Order of two Bloch levels at Γ in a body-centred cubic lattice with space group I4₁32

A particle in the infinite continuum has H = −∇² + V, with

V = −0.1 C₁
C₁ = sin(x + y) + sin(x − y) + cyclic

Lengths are in units of a/2π and energies of (2πħ/a)²/2m, for a cube of side a. Reciprocal vectors G = (h, j, l) have integer entries with h + j + l even, and |G|² = h² + j² + l².

At Bloch vector k = (0, 0, 0), sector A is odd under (x, y, z) → (−z + π/2, y + 3π/2, x + π/2) and (z + π/2, −y + π/2, x + 3π/2). Sector B is odd under (−x, −y + π, z) and (−x + π/2, z + 3π/2, y + π/2). Bound their lowest levels, E_A and E_B, and Δ = E_B − E_A. “+ cyclic” adds the two images, under x → y → z → x, of all the terms before it in its sum.

Bounds are rounded outwards (lower ones down, upper ones up). Percentages, and bounds on Δ for this V, come from the printed numbers.

Term by term V ≥ −(0.1×6) = −0.6, and subdividing the cell proves V ≥ v = −0.301.

Sector A has symmetrized waves of kinetic energy 2, 4, 4, …, of which seven are needed.

function | kinetic energy t | mean square
f₁ = sin x cos y − sin y cos z | 2 | 1/2
f₂ = cos 2x + cos 2z | 4 | 1
f₃ = cos 2y | 4 | 1/2
f₄ = sin 2x cos y sin z − cos x sin y sin 2z | 6 | 1/4
f₅ = cos x cos 2y sin z | 6 | 1/8
f₆ = cos 2x cos 2y − cos 2y cos 2z | 8 | 1/2
f₇ = sin x cos 3y + sin 3y cos z | 10 | 1/2

C₁f₁ = −(1/2) f₂ + f₃ + f₄ − (1/2) f₆
Vf₁ = 0.05 f₂ − 0.1 f₃ − 0.1 f₄ + 0.05 f₆
C₁f₃ = f₁ + 2 f₅ + f₇
Vf₃ = −0.1 f₁ − 0.2 f₅ − 0.1 f₇

So f₁ has energy θ = 2, and squared couplings (after normalization) w₂ = 0.05²×2 = 0.005, w₃ = 0.1² = 0.01, w₄ = 0.1²/2 = 0.005 and w₆ = 0.05² = 0.0025. Orthogonal to f₁ and f₃, H ≥ t + v ≥ 4 − 0.301 = 3.699. So E = 1.9902 is a lower bound if the Schur complement of H − E on f₁ and f₃ is nonnegative. Each other function lowers that by at most the product of its couplings over t + v − E, which leaves 1/2 × [[a, b], [b, c]], with
a = 0.0098 − 0.005/1.7088 − 0.005/3.7088 − 0.0025/5.7088 ≥ 0.00508
c = 2.0098 − 0.01/3.7088 − 0.01/7.7088 ≥ 2.0058
b = −0.1
As a > 0 and ac ≥ b², E_A ≥ 1.9902. From above, f₁ + u f₃ has energy (2 − 0.2 u + 4 u²)/(1 + u²), and u = 0.05 gives E_A ≤ 1.9951.

Sector B starts at t = 2, 6, 6, …, of which eight are needed.

function | t | mean square
g₁ = cos x cos y − sin x sin z | 2 | 1/2
g₂ = cos 2x cos y sin z | 6 | 1/8
g₃ = sin x cos 2y sin z + cos x cos y cos 2z | 6 | 1/4
g₄ = cos x sin 2y cos z − sin x sin y sin 2z | 6 | 1/4
g₅ = sin 2x cos 2y + sin 2x cos 2z | 8 | 1/2
g₆ = cos 3x cos y + sin 3x sin z | 10 | 1/2
g₇ = cos 2x sin 2y sin 2z | 12 | 1/8
g₈ = sin 3x cos 2y sin z − cos 3x cos y cos 2z | 14 | 1/4

C₁g₁ = 2 g₂ + g₄ + (1/2) g₅
Vg₁ = −0.2 g₂ − 0.1 g₄ − 0.05 g₅
C₁g₂ = (1/2) g₁ − (1/2) g₃ + (1/2) g₆ + (1/2) g₇ + (1/2) g₈
Vg₂ = −0.05 g₁ + 0.05 g₃ − 0.05 g₆ − 0.05 g₇ − 0.05 g₈

Here θ = 2, and w₂ = 0.2²/4 = 0.01, w₄ = 0.1²/2 = 0.005 and w₅ = 0.05² = 0.0025. Keeping g₁ and g₂, with E = 1.9957 below 6 − 0.301:
a = 0.0043 − 0.005/3.7033 − 0.0025/5.7033 ≥ 0.00251
c = 1.001075 − 0.00125/3.7033 − 0.0025/7.7033 − 0.000625/9.7033 − 0.00125/11.7033 ≥ 1.00024
b = −0.05
As a > 0 and ac ≥ b², E_B ≥ 1.9957. From above, g₁ + u g₂ has energy (2 − 0.1 u + 1.5 u²)/(1 + 0.25 u²), and u = 0.05 gives E_B ≤ 1.9976.

So far 0.0006 ≤ Δ ≤ 0.0074, which already puts A lower. Now let P project on a sector's n functions of least kinetic energy, listed above or not. Ritz's upper bound ignores the rest. Schur's lower bound keeps the couplings to them, but lowers V to −0.301 among them. Aronszajn's lowers W = V + 0.301 ≥ 0 to WP(PWP)⁻¹PW, and also bounds the second level, which Temple's inequality needs.

sector | n | Ritz (upper) | Schur | Aronszajn | Temple | (upper − best lower)/splitting | time
A | 1 | 2.000 | 1.989 | 1.989 | 1.986 | 221% | 5 ms
A | 3 | 1.9926 | 1.9907 | 1.9907 | 1.9887 | 38% | 5 ms
A | 7 | 1.9908601 | 1.9908538 | 1.9908538 | 1.9908354 | 0.13% | 5 ms
A | 17 | 1.99085405 | 1.99085403 | 1.99085403 | 1.99085395 | 0.00040% | 6 ms
B | 1 | 2.0000 | 1.9955 | 1.9955 | 1.9952 | 90% | 5 ms
B | 4 | 1.99626 | 1.99581 | 1.99581 | 1.99561 | 9.0% | 5 ms
B | 9 | 1.99583625 | 1.99583551 | 1.99583551 | 1.99583403 | 0.015% | 6 ms
B | 20 | 1.99583554 | 1.99583553 | 1.99583553 | 1.99583552 | 0.00020% | 17 ms

Hence 0.00498148 ≤ Δ ≤ 0.00498151, and A is lower. Among all the levels at this k (uncertified), E_A is shared by bands 5 and 6 and E_B is shared by bands 7 to 9.

First-order perturbation theory gives Δ = 0, missing the splitting. Second order gives 2 − 0.015/2 − 0.005/4 − 0.0025/6 ≈ 1.99083333 for A, which is provably too low, by about 0.42% of |Δ|. For B it gives 2 − 0.015/4 − 0.0025/6 ≈ 1.99583333, which is provably too low, by about 0.044% of |Δ|.

With λV in place of V, the two unrounded second-order sums predict Δ ≈ 0.005 λ².

λ | predicted | certified Δ
−1 | 0.00500 | [0.00498, 0.00499]
0.25 | 0.000313 | [0.000312, 0.000313]
0.5 | 0.00125 | [0.00124, 0.00125]
1 | 0.00500 | [0.00498, 0.00499]
2 | 0.0200 | [0.0197, 0.0198]
4 | 0.0800 | [0.0756, 0.0757]